Cutting a C₂₂H₁₂ hydrocarbon with one pentagon and five hexagons into fragments: lower bounds in the extended Hubbard model

The molecule is C₂₂H₁₂, with the SMILES C1=Cc2cc3cccc4c5ccccc5c5ccc1c2c5c34. Its 22 carbons, numbered in that order, have one π orbital each, and the 27 bonds are 1–2–…–22, 1–19, 3–20, 5–22, 9–22, 10–15 and 16–21. The Hamiltonian is H = −t Σ hᵢⱼ + U Σ nᵢ↑nᵢ↓ + V Σ (nᵢ − 1)(nⱼ − 1), where hᵢⱼ = Σσ (c†ᵢσ cⱼσ + h.c.) hops along a bond. Here t = 1, U = 4 and V = 1.5 on the bonds, so energies are in units of t.

We bound E₀, the lowest energy of this finite lattice model with 22 π electrons, using interacting pieces of at most six atoms.

Bounds are rounded outwards (lower ones down, upper ones up). Gaps and percentages come from the printed numbers.

From above, the best determinant found, which breaks spin symmetry with |n↑ − n↓| up to 0.54, gives −16.612 and a matrix-product state of bond dimension 300 gives E₀ ≤ −19.255, with a hopping energy of −28.6. For a lower bound, put xᵢ = nᵢ − 1 and qᵢ = xᵢ²/2. Since Σxᵢ = 0, the on-site terms equal 4Σqᵢ, and any multiple μΣxᵢ can be subtracted. If H is cut into pieces, E₀ is at least the sum of their lowest eigenvalues, each taken over all electron numbers N and spins S (Anderson's bound).

Start with the bonds. Each term is shared equally among those of the 27 pieces that contain it. Here μ = 0. Like pieces share a row.

piece | how many | N, S | energy ≥
−h₁₂ + 2(q₁ + q₂) + (3/2)x₁x₂ | 7 | 2, 0 | −1.7656
−h₁,₁₉ + 2q₁ + (4/3)q₁₉ + (3/2)x₁x₁₉ | 10 | 2, 0 | −1.9185
−h₃,₂₀ + (4/3)(q₃ + q₂₀) + (3/2)x₃x₂₀ | 10 | 2, 0 | −2.0851

So E₀ ≥ −7×1.7656 − 10×1.9185 − 10×2.0851 = −52.3952. The pieces' ground states disagree: ⟨q₃⟩ is 0.240 in {2, 3} but 0.260 in {3, 20} (the trial state has 0.184). Moving a little of a term to the piece where it contributes the higher energy raises the sum.

The next table tunes the shares, then adds a free-electron piece that spans the whole graph (its minimum is −Σ|one-electron levels|), and then lets overlapping pieces trade terms Sᵢ·Sⱼ, xᵢxⱼ and longer hops that cancel in the sum. Each entry has its own tuned μ.

pieces | how many | atoms in each | equal | tuned | free piece | trades | gap/hopping energy | seconds
bonds | 27 | 2 | −52.40 | −52.28 | −30.67 | −30.67 | 40% | 7.7
stars (an atom and its neighbours) | 22 | 3–4 | −27.65 | −23.75 | −23.68 | −23.55 | 15% | 9.9
connected triples | 42 | 3 | −32.04 | −28.81 | −25.74 | −25.40 | 21% | 22
pentagons and hexagons | 6 | 5–6 | −26.10 | −25.57 | −23.87 | −23.66 | 15% | 22
bonds with all their neighbours | 27 | 4–6 | −27.69 | −22.95 | −22.90 | −21.39 | 7.5% | 220

For the bonds with all their neighbours, the three steps remove 56%, 1% and 18% of the equal shares' gap. The stars end above the pentagons and hexagons, although the latter have up to six atoms.

Here is a whole certificate on the pentagons and hexagons, with the shares from the column “tuned” rounded. Here μ = −0.2. A piece's slack is its mean in the trial state less its bound.

piece | copies | N, S | energy ≥ | slack
−(h₁₂ + h₁,₁₉ + h₂₃) − 0.7(h₃,₂₀ + h₁₉,₂₀) + 4(q₁ + q₂) + 2.1(q₃ + q₁₉) + 0.6q₂₀ + 0.2(x₁ + x₂ + x₃ + x₁₉) − 0.1x₂₀ + 1.5(x₁x₂ + x₁x₁₉ + x₂x₃) + 0.7x₃x₂₀ + x₁₉x₂₀ | 1 | 6, 0 | −3.830 | 0.951
−(h₃₄ + h₄₅ + h₂₁,₂₂) − 0.3h₃,₂₀ − 0.5h₅,₂₂ − 0.9h₂₀,₂₁ + 1.9q₃ + 4q₄ + 2q₅ + 2.7q₂₀ + 2.8q₂₁ + 2.3q₂₂ + 0.2(x₄ + x₂₀) + 0.1x₅ + 1.5(x₃x₄ + x₄x₅) + 0.8x₃x₂₀ + x₅x₂₂ + 1.2(x₂₀x₂₁ + x₂₁x₂₂) | 1 | 6, 0 | −4.541 | 1.561
−(h₅₆ + h₆₇ + h₇₈ + h₈₉) − 0.5h₅,₂₂ − 0.4h₉,₂₂ + 2q₅ + 4(q₆ + q₇ + q₈) + 1.6q₉ + q₂₂ + 0.1x₅ + 0.2(x₆ + x₇ + x₈ + x₉ + x₂₂) + 1.5(x₅x₆ + x₆x₇ + x₇x₈ + x₈x₉) + 0.5x₅x₂₂ + 0.8x₉x₂₂ | 1 | 6, 0 | −4.550 | 0.627
−(h₉,₁₀ + h₁₅,₁₆) − 0.6h₉,₂₂ − 0.5(h₁₀,₁₅ + h₁₆,₂₁) + 2.4(q₉ + q₁₆) + 2.5(q₁₀ + q₁₅) + 0.6q₂₁ + 0.7q₂₂ + 0.1x₁₆ + 1.5(x₉x₁₀ + x₁₅x₁₆) + 0.7x₉x₂₂ + 0.8(x₁₀x₁₅ + x₁₆x₂₁) + 0.3x₂₁x₂₂ | 1 | 6, 0 | −3.798 | 2.113
−(h₁₀,₁₁ + h₁₁,₁₂ + h₁₂,₁₃ + h₁₃,₁₄ + h₁₄,₁₅) − 0.5h₁₀,₁₅ + 1.5(q₁₀ + q₁₅) + 4(q₁₁ + q₁₂ + q₁₃ + q₁₄) + 0.2(x₁₀ + x₁₁ + x₁₂ + x₁₃ + x₁₄ + x₁₅) + 1.5(x₁₀x₁₁ + x₁₁x₁₂ + x₁₂x₁₃ + x₁₃x₁₄ + x₁₄x₁₅) + 0.7x₁₀x₁₅ | 1 | 6, 0 | −5.117 | 0.534
−(h₁₆,₁₇ + h₁₇,₁₈ + h₁₈,₁₉) − 0.5h₁₆,₂₁ − 0.3h₁₉,₂₀ − 0.1h₂₀,₂₁ + 1.6q₁₆ + 4(q₁₇ + q₁₈) + 1.9q₁₉ + 0.7q₂₀ + 0.6q₂₁ + 0.1(x₁₆ + x₂₀) + 0.2(x₁₇ + x₁₈ + x₂₁) + 1.5(x₁₆x₁₇ + x₁₇x₁₈ + x₁₈x₁₉) + 0.7x₁₆x₂₁ + 0.5x₁₉x₂₀ + 0.3x₂₀x₂₁ | 1 | 6, 0 | −3.784 | 0.578

So E₀ ≥ −3.830 − 4.541 − 4.550 − 3.798 − 5.117 − 3.784 = −25.620. The slacks add up to 6.364, which is this certificate's gap up to rounding, and 33% of that lies in the piece on {9, 10, 15, 16, 21, 22}. The best entry in the table of all the cuts gives −21.39 ≤ E₀ ≤ −19.255.